Ground state of a quantum graph with one independent loop and five Dirichlet ends

The wires are AB, BC, BD, DE, FI, GH, CO, CO, DO of length 1; EF, EH, FG, HJ, BO, GO of length 3. On each, the Hamiltonian is −d²/dx². At an end marked O, ψ = 0. At the vertices A to J, ψ is continuous and its outgoing slopes add up to zero. Bound the lowest level λ₁.

Bounds are rounded outwards (lower ones down, upper ones up), and the tabulated energies are rounded up. Gaps come from the printed bounds.

The total length is 27, and cutting AB, FI or HJ would isolate a part from O, so rearrangement onto an interval with one free end gives λ₁ ≥ π²/2916 ≥ 0.00338.

The torsion function w solves −w″ = 1. Its vertex values, named after the vertices, obey Σ(own − neighbour's)/ℓ = Σℓ/2, summed over a vertex's wires, of lengths ℓ:

2A − 2B = 1
−3A + 10B − 3C − 3D = 9
−2B + 6C = 3
−2B + 6D − 2E = 3
−6D + 10E − 2F − 2H = 21
−2E + 10F − 2G − 6I = 21
−2F + 10G − 6H = 21
−2E − 6G + 10H − 2J = 21
−2F + 2I = 1
−2H + 2J = 9

So (A, B, C, D, E, F, G, H, I, J) = (698, 645, 268, 866, 1794, 2685, 2304, 2574, 2738, 3051)/106.

wire | ℓ | w, with x from the first end | maximum | ∫w | ∫w²
AB | 1 | 349/53 − x²/2 | 6.585 at A | 6.42 | 41.2
BC | 1 | 645/106 − 162x/53 − x²/2 | 6.085 at B | 4.39 | 20.3
BD | 1 | 645/106 + 137x/53 − x²/2 | 8.170 at D | 7.21 | 52.4
DE | 1 | 433/53 + 981x/106 − x²/2 | 16.92 at E | 12.63 | 165.9
EF | 3 | 897/53 + 228x/53 − x²/2 | 25.33 at F | 65.63 | 1453.9
EH | 3 | 897/53 + 419x/106 − x²/2 | 24.28 at H | 64.06 | 1381.8
FG | 3 | 2685/106 + 16x/53 − x²/2 | 25.38 at x = 16/53 | 72.85 | 1772.6
FI | 1 | 2685/106 + x − x²/2 | 25.83 at I | 25.66 | 658.6
GH | 1 | 1152/53 + 323x/106 − x²/2 | 24.28 at H | 23.09 | 533.8
HJ | 3 | 1287/53 + 3x − x²/2 | 28.78 at J | 81.85 | 2238.5
BO | 3 | 645/106 − 28x/53 − x²/2 | 6.085 at B | 11.38 | 52.7
CO | 1 | 134/53 − 215x/106 − x²/2 | 2.528 at C | 1.35 | 2.3
CO | 1 | 134/53 − 215x/106 − x²/2 | 2.528 at C | 1.35 | 2.3
DO | 1 | 433/53 − 813x/106 − x²/2 | 8.170 at D | 4.17 | 22.9
GO | 3 | 1152/53 − 609x/106 − x²/2 | 21.74 at G | 34.85 | 523.4

For a positive function, the least value of −w″/w is a lower bound (Barta), so λ₁ ≥ 1/max w ≥ 0.03474. As a trial state, w gives λ₁ ≤ ∫w/∫w² ≈ 416.9/8923, at most 0.04673.

A bound on λ₂ comes from the trace of the Green function. Between vertices it is the inverse R of the conductance matrix, and 318R has the lower triangle

A: 525
B: 207 207
C: 69 69 129
D: 96 96 32 192
E: 81 81 27 162 405
F: 63 63 21 126 315 828
G: 45 45 15 90 225 387 549
H: 54 54 18 108 270 369 468 657
I: 63 63 21 126 315 828 387 369 1146
J: 54 54 18 108 270 369 468 657 369 1611

Setting ψ = 0 at all vertices lowers no level, and reduces Σ1/λₙ by T = Σℓ(Rᵤᵤ + Rᵤᵥ + Rᵥᵥ)/3 = (939 + 405 + 495 + 759 + 4644 + 3996 + 5292 + 2802 + 1674 + 8775 + 621 + 129 + 129 + 192 + 1647)/954 = 3611/106. It leaves the lowest levels π²/9 and π²/9. So 1/λ₁ ≤ T + 9/π², or λ₁ ≥ 0.02858, and 1/λ₂ ≤ T + 18/π² − 1/0.04673, or λ₂ ≥ 0.069.

The energy of w is 416.9/8923 ≈ 0.04672, and its variance is 27/8923 − 0.04672² ≈ 0.000843. Temple's bound is 0.04672 − 0.000843/(0.069 − 0.04672), so λ₁ ≥ 0.00888, no better than Barta's 0.03474. Each further step solves −v″ = w and replaces w by v. The table gives its energy and variance, and Temple's bound both with λ₂ ≥ 0.069 and with λ₂ ≥ 0.17, which an exact count of levels proves.

step | upper | variance | lower, with 0.069 | with 0.17 | smaller gap/upper | time so far
1 | 0.046723 | 0.000843 | 0.00888 | 0.03988 | 15% | <1 ms
2 | 0.045136 | 7.6×10⁻⁶ | 0.044817 | 0.045075 | 0.14% | 2 ms
3 | 0.04510947 | 1.6×10⁻⁷ | 0.0451027 | 0.0451081 | 0.0030% | 5 ms
4 | 0.045108698 | 6.0×10⁻⁹ | 0.045108446 | 0.045108649 | 0.00011% | 7 ms